Classical Heisenberg spins on the close-packed bilayer, with J₁, J₁′, J₂, J₃ and J₄

The infinite close-packed bilayer consists of the integer points (x, y, z) with z = 0 or 1 and x − y ≡ z mod 3, with metric R² = x² + xy + y² + 2z². Each site has a classical unit vector S in three dimensions, and H = Σ J Sᵢ·Sⱼ, counting each pair once, with couplings labelled by symmetry class.

class | R² | example | pairs per site
1 | 3 | (0,0,0) to (1,1,0), Δz = 0 | 3
1′ | 3 | (0,0,0) to (1,0,1), Δz = ±1 | 3/2
2 | 6 | (0,0,0) to (0,2,1) | 3/2
3 | 9 | (0,0,0) to (3,0,0), Δz = 0 | 3
4 | 12 | (0,0,0) to (2,2,0) | 3

Bound the ground-state energy per site, E₀, for (J₁, J₁′, J₂, J₃, J₄) = (12, 3, −1, −11, −5), (20, 5, 4, −9, 7), (−10, −11, 2, 1, 2) and (4, 4, 1, 1, 1).

Decimal bounds are rounded outwards (lower ones down, upper ones up). The field that saturates the spins is rounded up, and gaps come from the printed bounds.

The Luttinger–Tisza method relaxes |S| = 1 on every site to ⟨|S|²⟩ = 1 on average. The energy is then a quadratic form in Fourier modes, so E₀ ≥ min λ(k), where λ is the lowest eigenvalue of Λ = ½ Σ J e^(ik·r), summed over the separations r from one sublattice to another. Here k·r = ux + vy, and the sublattices are those of (0,0,0) and (1,0,1). The nonzero upper entries are
Λ₁₁ = Λ₂₂ = J₁(cos(2u−v) + cos(u+v) + cos(u−2v)) + J₃(cos 3u + cos(3u−3v) + cos 3v) + J₄(cos(4u−2v) + cos(2u+2v) + cos(2u−4v))
Λ₁₂ = (1/2)J₁′(e^(iu) + e^(−iv) + e^(i(−u+v))) + (1/2)J₂(e^(i(2u−2v)) + e^(2iv) + e^(−2iu))

Symmetric points of the zone, with some exact eigenvalues, are:
k₁ = (0°, 0°): (6J₁ − 3J₁′ − 3J₂ + 6J₃ + 6J₄)/2, (6J₁ + 3J₁′ + 3J₂ + 6J₃ + 6J₄)/2
k₂ = (120°, 0°): (6J₃ − 3J₁ − 3J₄)/2 (×2)
k₃ = (120°, 60°): (J₁′ + 6J₄ − 2J₁ − 3J₂ − 2J₃)/2, (3J₂ + 6J₄ − 2J₁ − J₁′ − 2J₃)/2

For (12, 3, −1, −11, −5), in terms of each class's mean C = ⟨Sᵢ·Sⱼ⟩, the energy per site is E = 36C₁ + (9/2)C₁′ − (3/2)C₂ − 33C₃ − 15C₄ ≥ −90. A squared sum of the spins a, b, c, … of a cluster is never negative, and averaging it over the cluster's symmetry images constrains these means. Brackets give the classes of its pairs. Elaborate squares can do better than simple ones, but are listed only where they match the best bound from λ.
On the equilateral triangle a (0,0,0), b (1,1,0), c (−1,2,0) [all pairs in class 1], ⟨|a + b + c|²⟩ = 3 + 6C₁, so L₁ = 1 + 2C₁ ≥ 0.
On the regular octahedron a (0,0,0), b (1,1,0), c (−1,2,0), d (1,0,1), e (−1,1,1), f (0,2,1) [ab, ac, bc, de, df, ef in class 1; ad, ae, bd, bf, ce, cf in 1′; af, be, cd in 2], ⟨|a + b + c + d + e + f|²⟩ = 6 + 12C₁ + 12C₁′ + 6C₂, so L₂ = 1 + 2C₁ + 2C₁′ + C₂ ≥ 0.
On the tetrahedron a (1,−2,0), b (3,0,0), c (−1,2,0), d (1,0,1) [ad, bd, cd in 2; ab, ac, bc in 4], ⟨|a + b + c − d|²⟩ = 4 − 6C₂ + 6C₄, so L₃ = 2 − 3C₂ + 3C₄ ≥ 0.
On the rectangle a (0,0,0), b (3,0,0), c (−1,2,0), d (2,2,0) [ac, bd in 1; ab, cd in 3; ad, bc in 4], ⟨|b + d − a − c|²⟩ = 4 + 4C₁ − 4C₃ − 4C₄, so L₄ = 1 + C₁ − C₃ − C₄ ≥ 0. So E + 353/8 = (51/8)L₁ + (9/4)L₂ + (5/4)L₃ + (75/4)L₄ + (57/4)(1 − C₃) ≥ 0.
In floating point, λ = −15, −87/2, −19 at the symmetric points. The least found is −43.5547, at k = (118.5°, −1.5°). A grid of N steps along each reciprocal period misses at most B(2π/N)²/8, where B sums bounds on Λ's second derivatives in those phases. With B = 794/3, the grids N = 8, 64, 8192 (refined only where needed, in interval arithmetic) have the least λ = −39.6482, −43.5467, −43.5547, and so prove E₀ ≥ −60.1, −43.87, −43.5548, in 0.4 s.
Coplanar spins at azimuth k·r + φ on the site at r (one φ for each sublattice), with k = (118.5°, −1.5°), φ = (0°, 120°), all at polar angle 90° (as whenever none is given), have C = (−0.499663, −0.014999, 0.030673, 0.997945, −0.498589) and E ≤ −43.5547. So −43.5548 ≤ E₀ ≤ −43.5547. Relative to the size of the upper bound, the gaps were 107% (bonds), 1.3% (squares) and 0.00023% (Luttinger–Tisza, all from the grid and rounding). The lower bound used only ⟨|S|²⟩ = 1, so it holds for every mode. The uniform mode has eigenvalue −9, so at magnetization M, E ≥ −43.5548 + 34.5548M², and a field h ≥ 69.11, which adds −hM, saturates the spins.

For (20, 5, 4, −9, 7), E = 60C₁ + (15/2)C₁′ + 6C₂ − 27C₃ + 21C₄ ≥ −243/2.
On the sites of L₃, ⟨|a + b + c + d|²⟩ = 4 + 6C₂ + 6C₄, so L₅ = 2 + 3C₂ + 3C₄ ≥ 0.
On (0,0,0), (2,2,0), (−2,4,0) [all pairs in class 4], ⟨|a + b + c|²⟩ = 3 + 6C₄, so L₆ = 1 + 2C₄ ≥ 0. So E + 543/8 = (105/4)L₁ + (15/4)L₂ + (3/4)L₅ + (75/8)L₆ + 27(1 − C₃) ≥ 0.
Here λ = 81/2, −135/2, 13/2 at the symmetric points. The least found is −67.5114, at k = (120°, 0.5°). With B = 314, the grids N = 8, 64, 8192 have the least λ = −57.9767, −67.4166, −67.5114, and so prove E₀ ≥ −82.2, −67.80, −67.5115.
Coplanar spins with k = (120°, 0.5°), φ = (0°, 60°) have C = (−0.499962, 0.005026, −0.010127, 0.999772, −0.499846) and E ≤ −67.5113. So −67.5115 ≤ E₀ ≤ −67.5113. The gaps were 80% (bonds), 0.54% (squares) and 0.00030% (Luttinger–Tisza, all from the grid and rounding).

For (−10, −11, 2, 1, 2), E = −30C₁ − (33/2)C₁′ + 3C₂ + 3C₃ + 6C₄ ≥ −117/2.
On the sites of L₄, ⟨|a − b − c + d|²⟩ = 4 − 4C₁ − 4C₃ + 4C₄, so L₇ = 1 − C₁ − C₃ + C₄ ≥ 0.
On (0,0,0), (1,1,0), (1,0,1) [ab in 1; ac, bc in 1′], ⟨|a + b − 2c|²⟩ = 6 + 2C₁ − 8C₁′, so L₈ = 3 + C₁ − 4C₁′ ≥ 0.
On the square a (0,0,0), b (1,1,0), c (−1,1,1), d (0,2,1) [ab, cd in 1; ac, bd in 1′; ad, bc in 2], ⟨|b + c − a − d|²⟩ = 4 − 4C₁ − 4C₁′ + 4C₂, so L₉ = 1 − C₁ − C₁′ + C₂ ≥ 0.
On the rhombus a (2,−1,0), b (0,0,0), c (3,0,0), d (1,1,0) [ab, ac, ad, bd, cd in 1; bc in 3], ⟨|a − b − c + d|²⟩ = 4 − 6C₁ + 2C₃, so L₁₀ = 2 − 3C₁ + C₃ ≥ 0.
On the sites of L₃, L₁₁ = ⟨|a + b + c − 2d|²⟩ = 7 − 12C₂ + 6C₄ ≥ 0. So E + 835/24 = (17/4)L₇ + (5/2)L₈ + (13/2)L₉ + (29/4)L₁₀ + (7/24)L₁₁ ≥ 0.
Here λ = −69/2, 15, 13/2 at the symmetric points. The least found is −34.5237, at k = (10.2°, 0°). With B = 290/3, the grids N = 8, 64, 8192 have the least λ = −69/2, −34.5235, −34.5237, and so prove E₀ ≥ −42.0, −34.64, −34.5238, in 0.8 s.
Coplanar spins with k = (10.2°, 0°), φ = (0°, 0°) have C = (0.96856, 0.98946, 0.95819, 0.90716, 0.87719) and E ≤ −34.5237. So −34.5238 ≤ E₀ ≤ −34.5237. The gaps were 69% (bonds), 0.78% (squares) and 0.00029% (Luttinger–Tisza, all from the grid and rounding).

For (4, 4, 1, 1, 1), E = 12C₁ + 6C₁′ + (3/2)C₂ + 3C₃ + 3C₄ ≥ −51/2.
On a (1,−2,0), b (2,−1,0), c (0,0,0), d (3,0,0), e (1,1,0), f (−1,2,0) [ab, ac, bc, bd, be, ce, cf, de, ef in 1; ae, bf, cd in 3; ad, af, df in 4], ⟨|a + b + c + d + e + f|²⟩ = 6 + 18C₁ + 6C₃ + 6C₄, so L₁₂ = 1 + 3C₁ + C₃ + C₄ ≥ 0.
On the regular tetrahedron a (2,−1,0), b (0,0,0), c (1,1,0), d (1,0,1) [ab, ac, bc in 1; ad, bd, cd in 1′], ⟨|a + b + c + d|²⟩ = 4 + 6C₁ + 6C₁′, so L₁₃ = 2 + 3C₁ + 3C₁′ ≥ 0.
On the regular hexagon a (2,−1,0), b (0,0,0), c (3,0,0), d (−1,2,0), e (2,2,0), f (0,3,0) [ab, ac, bd, ce, df, ef in 1; ad, ae, bc, bf, cf, de in 3; af, be, cd in 4], ⟨|a + b + c + d + e + f|²⟩ = 6 + 12C₁ + 12C₃ + 6C₄, so L₁₄ = 1 + 2C₁ + 2C₃ + C₄ ≥ 0. So E + 6 = (9/4)L₂ + (1/4)L₃ + (3/2)L₁₂ + (1/2)L₁₃ + (3/4)L₁₄ ≥ 0.
Here λ = 21/2, −9/2, −5/2 at the symmetric points. The least found is −5.7432, at k = (78.5°, 0°). With B = 148/3, the grids N = 8, 64, 8192 have the least λ = −11/2, −5.7431, −5.7432, and so prove E₀ ≥ −9.4, −5.803, −5.7433.
Coplanar spins with k = (78.5°, 0°), φ = (0°, 180°) have C = (−0.17392, −0.46625, 0.28034, −0.04427, −0.38212) and E ≤ −5.7432. So −5.7433 ≤ E₀ ≤ −5.7432. The gaps were 344% (bonds), 4.5% (squares) and 0.0017% (Luttinger–Tisza, all from the grid and rounding).